Bounds on ground-state correlations in the spinless t–V model on a chain with four-rings and five sites per cell at n = 1/2

Spinless fermions move on an infinite one-dimensional lattice with sites A, B, C, D and E in each cell. Each cell's bonds, with the far end's cell offset in brackets, are of four types:
  α: A–B, A–E
  β: B–C, C–E
  γ: C–D
  δ: C–C(1)
Coordination numbers are 2 for A, B and E, 5 for C, and 1 for D.

  H = Σ_bonds [−t T_ij + V q_i q_j],

with T_ij = c†_i c_j + h.c. and q_i = n_i − ½. Here t = 1 and V = 2. There are n = 1/2 fermions per site, or 5/2 per cell, and e is the ground-state energy per site. What can be proved about ⟨q(B0) q(C0)⟩ and ⟨T(C0,C1)⟩ and about other local means, in any ground state averaged over the translations and point symmetries of H? Sites are named by position, so B1 is site B of cell 1.

Bounds and proved ranges are rounded outwards (lower ends down, upper ends up), and a tiny safety margin can shift even round values. Percentages and ratios come from the printed numbers.

Averaging also over the particle–hole symmetry changes none of the means bounded here. The state's expectation values (moments) have the given density, and obey four more kinds of constraint. Minimizing and maximizing a mean over all symmetric moments that do so is a semidefinite program, whose dual certifies the range.

Positivity: ⟨O†O⟩ ≥ 0 for every O on one bond, and for all linear combinations of the following. Operators are taken from windows: those of radius 0 to 6, counted in bonds, around the site D0 hold 1, 2, 6, 15, 25, 35 and 45 sites. The largest supplies c_i. That of radius 4 supplies n_i; c†_i c_j; c_i c_j; q_i c_j. Here a pair i, j is a bond. Adjoints are included. Positivity is also imposed for all O on the sites A0 B0 C0 D0 E0 C1. These involve 531 moments and give e ≥ −0.88239.

Energy: a ground state lies below every trial state. Uncorrelated sites, filled at random, have energy 0. A Hartree–Fock state in a doubled cell (densities that differ by up to 0.86 on equivalent sites) gives e ≤ −0.87329. A matrix-product state of bond dimension 16 gives e ≤ −0.87640. So the moments' energy is held below −0.87640.

Stationarity: ⟨[H, O]⟩ = 0 for every number-conserving O. A search among O of low degree gave 26 independent equations with no new moments, raising the bound to −0.88126. Of four simple examples, the three most violated without stationarity follow.
O = q_k c†_i c_j − h.c., with i = A0, j = B0, k = E0, gives after merging equivalent terms
  0.5⟨T(A0,B0)⟩ + 2⟨q(A0) q(B0)⟩ − 2⟨q(B0) q(E0)⟩ + ⟨q(B0) T(A0,C0)⟩ − ⟨q(A0) T(B0,E0)⟩ − 2⟨q(B0) q(C0) T(A0,E0)⟩ + ⟨T(A0,B0) T(C0,E0)⟩ = 0.
From the best trial state's unrounded means these terms are about 0.27, −0.37, −0.26, −0.01, 0.08, 0.21 and 0.08, which cancel to two decimals. Without stationarity, the moments found at the lowest and highest ⟨q(B0) q(C0)⟩ make it −0.12 and 0.09.
O = q_k c†_i c_j − h.c., with i = B0, j = C0, k = A0, gives after merging equivalent terms
  2⟨q(A0) q(B0)⟩ − 2⟨q(A0) q(C0)⟩ + 0.5⟨T(B0,C0)⟩ − ⟨q(B0) T(A0,C0)⟩ + ⟨q(A0) T(B0,D0)⟩ + ⟨q(A0) T(B0,E0)⟩ + 2⟨q(A0) T(B0,C1)⟩ − 2⟨q(A0) q(D0) T(B0,C0)⟩ − 2⟨q(A0) q(B0) T(C0,E0)⟩ + ⟨T(A0,B0) T(C0,E0)⟩ − 4⟨q(A0) q(C1) T(B0,C0)⟩ = 0.
From the best trial state's unrounded means these terms are about −0.37, −0.22, 0.12, 0.01, 0.05, −0.08, 0.02, 0.12, 0.11, 0.08 and 0.16, which cancel to two decimals. Without stationarity, the moments found at the lowest and highest ⟨q(B0) q(C0)⟩ make it −0.06 and 0.08.
O = q_k c†_i c_j − h.c., with i = C0, j = B0, k = E0, gives after merging equivalent terms
  0.5⟨T(B0,C0)⟩ + 2⟨q(B0) q(C0)⟩ − 2⟨q(B0) q(E0)⟩ + ⟨q(B0) T(A0,C0)⟩ − ⟨q(C0) T(B0,E0)⟩ − ⟨q(B0) T(D0,E0)⟩ − 2⟨q(B0) T(E0,C1)⟩ − 2⟨q(A0) q(B0) T(C0,E0)⟩ + ⟨T(A0,B0) T(C0,E0)⟩ + 2⟨q(B0) q(D0) T(C0,E0)⟩ + 4⟨q(B0) q(C1) T(C0,E0)⟩ = 0.
From the best trial state's unrounded means these terms are about 0.12331, −0.30942, −0.25546, −0.01391, −0.04688, 0.01628, 0.01420, 0.10884, 0.08149, 0.11020 and 0.17132, with sum −0.00003. Without stationarity, the moments found at the lowest and highest ⟨q(B0) q(C0)⟩ make it −0.06 and 0.08.

Stability: the state is a ground state of H − μN for some chemical potential μ, so ⟨O†[H − μN, O]⟩ ≥ 0. This is imposed for linear combinations of one-site operators from the window of radius 4. Particle–hole symmetry allows μ = 0, so they may add or remove particles. For Hermitian O it is the sum rule ⟨[O, [H, O]]⟩ ≥ 0:
  O = q(B0) gives ⟨T(A0,B0)⟩ + ⟨T(B0,C0)⟩ ≥ 0.

The table has the proved ranges as constraints are added, and then as some are weakened again.
constraints | ⟨q(B0) q(C0)⟩ | ⟨T(C0,C1)⟩ | seconds
single bonds and energy | −0.2500 to 0.2500 | −1.000 to 1.000 | <0.1
positivity and energy | −0.1793 to −0.1238 | 0.115 to 0.320 | 2
+ stationarity | −0.1662 to −0.1368 | 0.135 to 0.281 | 2
+ stability | −0.1662 to −0.1368 | 0.135 to 0.281 | 2
no energy ceiling | −0.1974 to 0.0195 | −0.001 to 0.532 | 1
no energy ceiling and no stability | −0.2205 to 0.2500 | −0.644 to 0.644 | 1
For ⟨q(B0) q(C0)⟩, stationarity narrows the range by 47%. With no ceiling it is 7.4 times as wide, and there stability cuts 54% of the range. For ⟨T(C0,C1)⟩, stationarity narrows the range by 29%. With no ceiling it is 3.7 times as wide, and there stability cuts 59% of the range.

With all constraints, the proved ranges are these, beside uncertified values.
mean | bonds apart | proved range | best trial state | mean field
⟨T(C0,C1)⟩ | 1 | 0.135 to 0.281 | 0.203 | 0.202
⟨T(C0,D0)⟩ | 1 | 0.400 to 0.583 | 0.500 | 0.476
⟨T(A0,B0)⟩ | 1 | 0.534 to 0.565 | 0.550 | 0.547
⟨T(B0,C0)⟩ | 1 | 0.225 to 0.257 | 0.247 | 0.245
⟨q(B0) q(C0)⟩ | 1 | −0.1662 to −0.1368 | −0.1547 | −0.1559
⟨q(C0) q(D0)⟩ | 1 | −0.224 to −0.199 | −0.215 | −0.215
⟨q(C0) q(C1)⟩ | 1 | −0.174 to −0.130 | −0.144 | −0.147
⟨q(A0) q(B0)⟩ | 1 | −0.191 to −0.180 | −0.187 | −0.189
⟨q(B0) q(E0)⟩ | 2 | 0.120 to 0.134 | 0.128 | 0.131
⟨q(B0) q(C1)⟩ | 2 | 0.113 to 0.155 | 0.136 | 0.141
⟨q(C0) q(D1)⟩ | 2 | 0.127 to 0.178 | 0.153 | 0.158
⟨q(A0) q(C0)⟩ | 2 | 0.097 to 0.119 | 0.110 | 0.106
⟨q(C0) q(C2)⟩ | 2 | 0.074 to 0.162 | 0.128 | 0.137
⟨q(B0) q(D0)⟩ | 2 | 0.135 to 0.173 | 0.161 | 0.164

The ranges prove, for instance, ⟨T(C0,D0)⟩ > ⟨T(C0,C1)⟩, ⟨T(C0,D0)⟩ > ⟨T(B0,C0)⟩, ⟨T(A0,B0)⟩ > ⟨T(C0,C1)⟩ and ⟨T(A0,B0)⟩ > ⟨T(B0,C0)⟩. They exclude none of the mean-field values. The energy itself is known to 0.55% of the 0.87640 gained over the uncorrelated sites: −0.88126 ≤ e ≤ −0.87640.